Certifying the spin gap of a 12-site piece of the triangular lattice in the Hubbard model

The sites, with one orbital each, lie on a triangular grid:

 1   2   3   4   5   6
   7   8       9
    10      11  12

The 17 nearest-neighbour bonds are 1–2–3–4–5–6, 7–8, 11–12, 1–7, 2–7, 2–8, 3–8, 4–9, 5–9, 7–10, 8–10, 9–11 and 9–12. The Hamiltonian is H = −t Σ hᵢⱼ + U Σ nᵢ↑nᵢ↓, where hᵢⱼ = Σσ (c†ᵢσ cⱼσ + h.c.) hops along a bond. Here t = −1 and U = 1, so energies are in units of |t|.

For 13 electrons in this finite lattice model, E(S) is the lowest energy with total spin S. Which spin lies lowest, and by how much?

Bounds are rounded outwards (lower ones down, upper ones up). Gaps and percentages come from the rounded numbers.

The one-electron levels are −1.951, −1.674, −1.618, −1.450, −1 (twice), 0, 0.618, 0.796, 1.335, 2.659 and 3.287, so 13 free electrons leave an open shell, with one in the orbital at 0. That level is spanned by |1⟩ − |2⟩ − |3⟩ + 2|4⟩ − 3|6⟩ + |7⟩ − |8⟩ + |9⟩ + |10⟩ − |11⟩ − |12⟩. The table has the first four of the six possible spins.

S | multiplets | free electrons | E(S) ≤ (Lanczos vector)
1/2 | 339,768 | −17.39 | −14.047
3/2 | 283,140 | −15.77 | −12.632
5/2 | 94,380 | −13.97 | −11.103
7/2 | 13,728 | −11.19 | −8.883

The trial states suggest Δ = E(3/2) − E(1/2) ≈ 1.415, but a positive lower bound on Δ needs a lower bound on E(3/2) above −14.047. We minimize ⟨H⟩ over moments for which ⟨A†B⟩ is a positive semidefinite matrix, and verify the dual solution in interval arithmetic. The sector enters as ⟨A†Z⟩ = 0 for Z = Σnᵢ − 13 and the total Sᶻ − S and S⁺, which annihilate a multiplet's top state. Moments are averaged over the four permutations of the sites that preserve H. Rung 0 draws A and B from 1, cᵢσ, nᵢ, nᵢ↑nᵢ↓, cᵢ↑cᵢ↓ and the spins Sᵢ, and each later rung adds a family, all together with adjoints, spin-rotated images and i ↔ j.

rung | added | moments | seconds | E(1/2) ≥ | E(3/2) ≥ | Δ ≥ | Δ ≤
0 | – | 538 and 538 | 0.3 | −16.333 | −14.717 | −0.670 | 3.701
1 | nᵢ↓cᵢ↑ on the 12 sites | 772 and 772 | 0.5 | −14.202 | −12.973 | 1.074 | 1.570
2 | Sᶻᵢcⱼ↑ + S⁻ᵢcⱼ↓ on the 17 bonds | 1994 and 1994 | 7.1 | −14.113 | −12.803 | 1.244 | 1.481
3 | Sᶻᵢcₖ↑ + S⁻ᵢcₖ↓ on the 16 pairs i, k two bonds apart | 4041 and 4041 | 44 | −14.080 | −12.755 | 1.292 | 1.448

Rung 1 is the first to prove Δ > 0, and the last bracket is 11% as wide as the expected gap. For the other spins, rung 0 without the condition on S⁺ gives E(S) ≥ −12.747 for all S ≥ 5/2. So the ground state is a doublet, and these bounds put every other spin at least 1.292 higher. The differences of each rung's two lower bounds, 1.229, 1.310 and 1.325 from rung 1 on, are only estimates. At rung 2, a rotation-invariant mixture with only ⟨S²⟩ ≥ 15/4 has 991 moments and gives E(3/2) ≥ −14.160, a loss of 1.357. Keeping Sᶻ = 3/2 but dropping the condition on S⁺ gives −12.804, a loss of 0.001.

Some uncertified moments at rung 3, beside the symmetry-averaged trial states', are:

moment | S = 1/2, optimum | S = 1/2, trial | S = 3/2, optimum | S = 3/2, trial
⟨Sᶻ₁⟩ | 0.019 | 0.017 | 0.219 | 0.282
⟨Sᶻ₂⟩ | 0.022 | 0.021 | 0.107 | 0.136
⟨Sᶻ₃⟩ | 0.014 | 0.012 | 0.069 | 0.061
⟨Sᶻ₄⟩ | 0.089 | 0.094 | 0.128 | 0.141
⟨Sᶻ₅⟩ | −0.021 | −0.024 | 0.033 | 0.022
⟨Sᶻ₆⟩ | 0.252 | 0.262 | 0.295 | 0.305
⟨Sᶻ₇⟩ | 0.023 | 0.022 | 0.020 | −0.007
⟨Sᶻ₉⟩ | 0.025 | 0.025 | 0.047 | 0.085
⟨h₁₂⟩ | −1.248 | −1.253 | −0.749 | −0.554
⟨h₁₇⟩ | −1.091 | −1.096 | −1.034 | −1.049
⟨h₂₃⟩ | −1.000 | −1.008 | −0.857 | −0.801
⟨h₂₇⟩ | −0.674 | −0.671 | −0.703 | −0.710
⟨h₂₈⟩ | −0.529 | −0.526 | −0.905 | −1.065
⟨h₃₄⟩ | −1.006 | −0.994 | −1.096 | −1.211
⟨h₄₅⟩ | −1.032 | −1.042 | −0.935 | −0.855
⟨h₄₉⟩ | −0.914 | −0.914 | −0.796 | −0.709
electrons per orbital at −1.000 | 1.982 | 1.986 | 1.516 | 1.499
electrons per orbital at 0.000 | 0.997 | 0.992 | 0.992 | 0.988
electrons per orbital at 0.618 | 0.026 | 0.018 | 0.791 | 0.999
electrons per orbital at 0.796 | 0.025 | 0.023 | 0.197 | 0.028
electrons per orbital at 1.335 | 0.018 | 0.017 | 0.046 | 0.019

For other values of U the first rungs give these lower bounds on Δ.

U | E(1/2) ≤ | E(3/2) ≤ | difference | rung 1 | rung 2
−8 | −55.157 | −49.488 | 5.669 | 3.342 | 3.924
−2 | −25.161 | −23.040 | 2.121 | 1.388 | 1.546
2 | −11.057 | −9.835 | 1.222 | 0.375 | 0.808
4 | −6.038 | −5.210 | 0.828 | −0.789 | 0.041
8 | 1.059 | 1.369 | 0.310 | −1.670 | −0.646
16 | 11.019 | 11.114 | 0.095 | −1.643 | −0.743